Ground-state conditions on ⟨ZZ⟩ for the transverse-field Ising ferromagnet on the triangular kagome lattice, J = (−1, −1), h = 3

Spins 1/2 with Pauli matrices X, Y, Z sit on the infinite triangular kagome lattice (a kagome lattice with a small triangle set into each triangle). Its 2D cell has nine sites (A1 to A3, B1 to B6), and B5(0,−1) is B5 shifted by (0,−1) cells. Each cell's 18 bonds form two symmetry classes:
class 1, J₁ = −1: A1–B1, A1–B3, A1–B5(0,−1), A1–B6(0,−1), A2–B1, A2–B2, A2–B4, A2–B5, A3–B2, A3–B3, A3–B4(−1,0), A3–B6(−1,0) (making a connected net)
class 2, J₂ = −1: B1–B2, B1–B3, B2–B3, B4–B5, B4–B6, B5–B6 (making triangles)
H = Σ J ZᵢZⱼ − h Σ Xᵢ counts each bond once, with h = 3. Bound z₁, the mean of ⟨ZZ⟩ over the class-1 bonds, from both sides, for every periodic state that has the least energy per site, e.

Bounds and ranges are rounded outwards (lower ends down, upper ends up). Widths and percentages come from the printed numbers.

Let z₁, z₂ be the means of ⟨ZZ⟩ over each class and x(A), x(B) those of ⟨X⟩ over each letter's sites. Then e = −(4/3)z₁ − (2/3)z₂ − x(A) − 2x(B). A ground state is stationary, ⟨[H, O]⟩ = 0 for any local O. It is also stable, ⟨P†[H, P]⟩ ≥ 0, as no local operator P can lower its energy (Bratteli–Kishimoto–Robinson). Both conditions are linear in the state, so they survive averaging over symmetries.

Call A1 site 0 and its neighbours B1, B3, B5(0,−1), B6(0,−1) sites 1 to 4. Then
  [H, Z₀]/2i = 3Y₀
  [H, Y₀]/2i = −3Z₀ + X₀Z₁ + X₀Z₂ + X₀Z₃ + X₀Z₄
For P = aZ₀ + ibY₀, stability reads a²(3x(A)) + 2ab(3) + b²(3x(A) + 4z₁) ≥ 0 for all real a and b. So x(A) > 0 and, since |⟨ZZ⟩| ≤ 1, the determinant gives 3x(A)² + 4x(A) ≥ 3. That alone proves x(A) ≥ 0.535.
Stationarity of Y₀Z₁, with equivalent strings merged, is
  x(A) + 3⟨Y₀Y₁⟩ − 3z₁ + ⟨X₀Z₁Z₂⟩ + ⟨X₀Z₁Z₃⟩ + ⟨X₀Z₁Z₄⟩ = 0.

Any state bounds e from above. These repeat a unit along the given cell vectors, perhaps with commuting or disjoint gates on top, so that interval arithmetic can evaluate them on the infinite lattice.
optimized unit | repeated by | e ≤
nine unentangled spins | (1,0) (0,1) | −3.125 + 10⁻⁶
nine spins with 18 commuting gates exp(−iθSᶻSᶻ), one a bond, in local axes | (1,0) (0,1) | −3.1959
one 16-site and one 11-site cluster | (1,1) (1,−2) | −3.1885
one 16-site and one 11-site cluster joined by four 4-site and one 3-site gate | (1,1) (1,−2) | −3.2146

The matrix ⟨P†Q⟩ over any list of operators is positive semidefinite in every state. A ground state averaged over symmetries keeps its energy, so entries can be equated under translations and 12 point operations, and many vanish or coincide by spin symmetries and time reversal. Optimizing over the remaining entries, or moments, is a semidefinite program, whose dual certificate is verified in interval arithmetic. Lists are centred on A1 and B1, with 1 included, and reach is the sum of an operator's sites' distances from the centre, in bonds. This positivity uses X, Y, Z to reach 3 (57+54); H's own bond strings to reach 4 (18+15); other Pauli strings on bonds to reach 2 (48+56); products of spins two steps apart to reach 2 (90+72). Stability uses X, Y, Z to reach 2 (33+30); bond strings to reach 2 (54+63). The equations come from those short products O of two listed operators whose commutator needs no new moment. Each row minimizes and maximizes z₁, and also e where no trial energy is assumed.
row | constraints | moments | equations | z₁ | width, of the possible 2 | e | seconds for z₁
1 | positivity, and e at most the unentangled state's | 1008 | 0 | 0.050 to 0.657 | 30% | ≥ −3.2362 | 2
2 | positivity, and e at most the best trial state's | 1008 | 0 | 0.182 to 0.472 | 15% | ≥ −3.2362 | 2
3 | positivity and stationarity, with no trial state | 1008 | 39 | −0.590 to 0.666 | 63% | −3.2355 to 3.1391 | 2
4 | row 3, and stability for P on one site | 1008 | 39 | 0.160 to 0.487 | 16% | −3.2355 to −3.0247 | 2
5 | row 3, and stability for sums of one-site operators | 1022 | 46 | 0.211 to 0.441 | 12% | −3.2355 to −3.1397 | 2
6 | row 5, with bond strings in those sums | 1451 | 186 | 0.237 to 0.351 | 5.7% | −3.2355 to −3.2138 | 6
7 | row 6 without stationarity | 1451 | 0 | 0.229 to 0.370 | 7.1% | −3.2362 to −3.2087 | 10
8 | row 6, and e at most the best trial state's | 1451 | 186 | 0.237 to 0.351 | 5.7% | ≥ −3.2355 | 7
9 | row 8 with longer lists | 3402 | 368 | 0.246 to 0.317 | 3.6% | ≥ −3.2324 | 81

Row 9 takes H's own bond strings to reach 6 (30+30); other Pauli strings on bonds to reach 3 (112+104); three-spin products to reach 2 (162+162) for positivity and X, Y, Z to reach 3 (57+54) for stability. The trial energy alone (row 2) leaves a window of 0.29, stability and stationarity alone (row 6) leave 0.114, and together (row 8) they leave 0.114. With no wavefunction at all, the conditions prove e ≤ −3.2138, which beats the unentangled state but not the best one.

The rows' certificates aren't printed. Row 9 gives the best lower bound on e, and a trial state the best upper one. So −3.2324 ≤ e ≤ −3.2146, which is 0.0896 to 0.1074 below the unentangled state's −3.125. Quantum Monte Carlo on 900 sites at temperature 1/10 gives an uncertified −3.2279 ± 0.0008.
The result is 0.246 ≤ z₁ ≤ 0.317, from row 9. The unentangled state has 0.438, which is ruled out, and the best trial state has 0.230, which is ruled out. Row 8 also bounds other symmetry-averaged means:
mean | proved range
z₂ | 0.288 to 0.373
x(A) | 0.839 to 0.911
x(B) | 0.835 to 0.901
ZZ on A1–B2 (2 steps apart) | 0.133 to 0.282
ZZ on A1–A2 (2 steps apart) | 0.073 to 0.266
ZZ on A1–B4 (3 steps apart) | −0.021 to 0.256

At other fields, row 6 needs no trial state to give:
h | z₁ | e | width of e's range, relative to its lower end
1 | 0.339 to 0.937 | −2.1261 to −1.5146 | 29%
2 | 0.333 to 0.730 | −2.5222 to −2.3220 | 7.9%
4 | 0.163 to 0.171 | −4.1547 to −4.1530 | 0.041%
5 | 0.122 to 0.124 | −5.1173 to −5.1170 | 0.0059%
7 | 0.081 to 0.082 | −7.0796 to −7.0794 | 0.0028%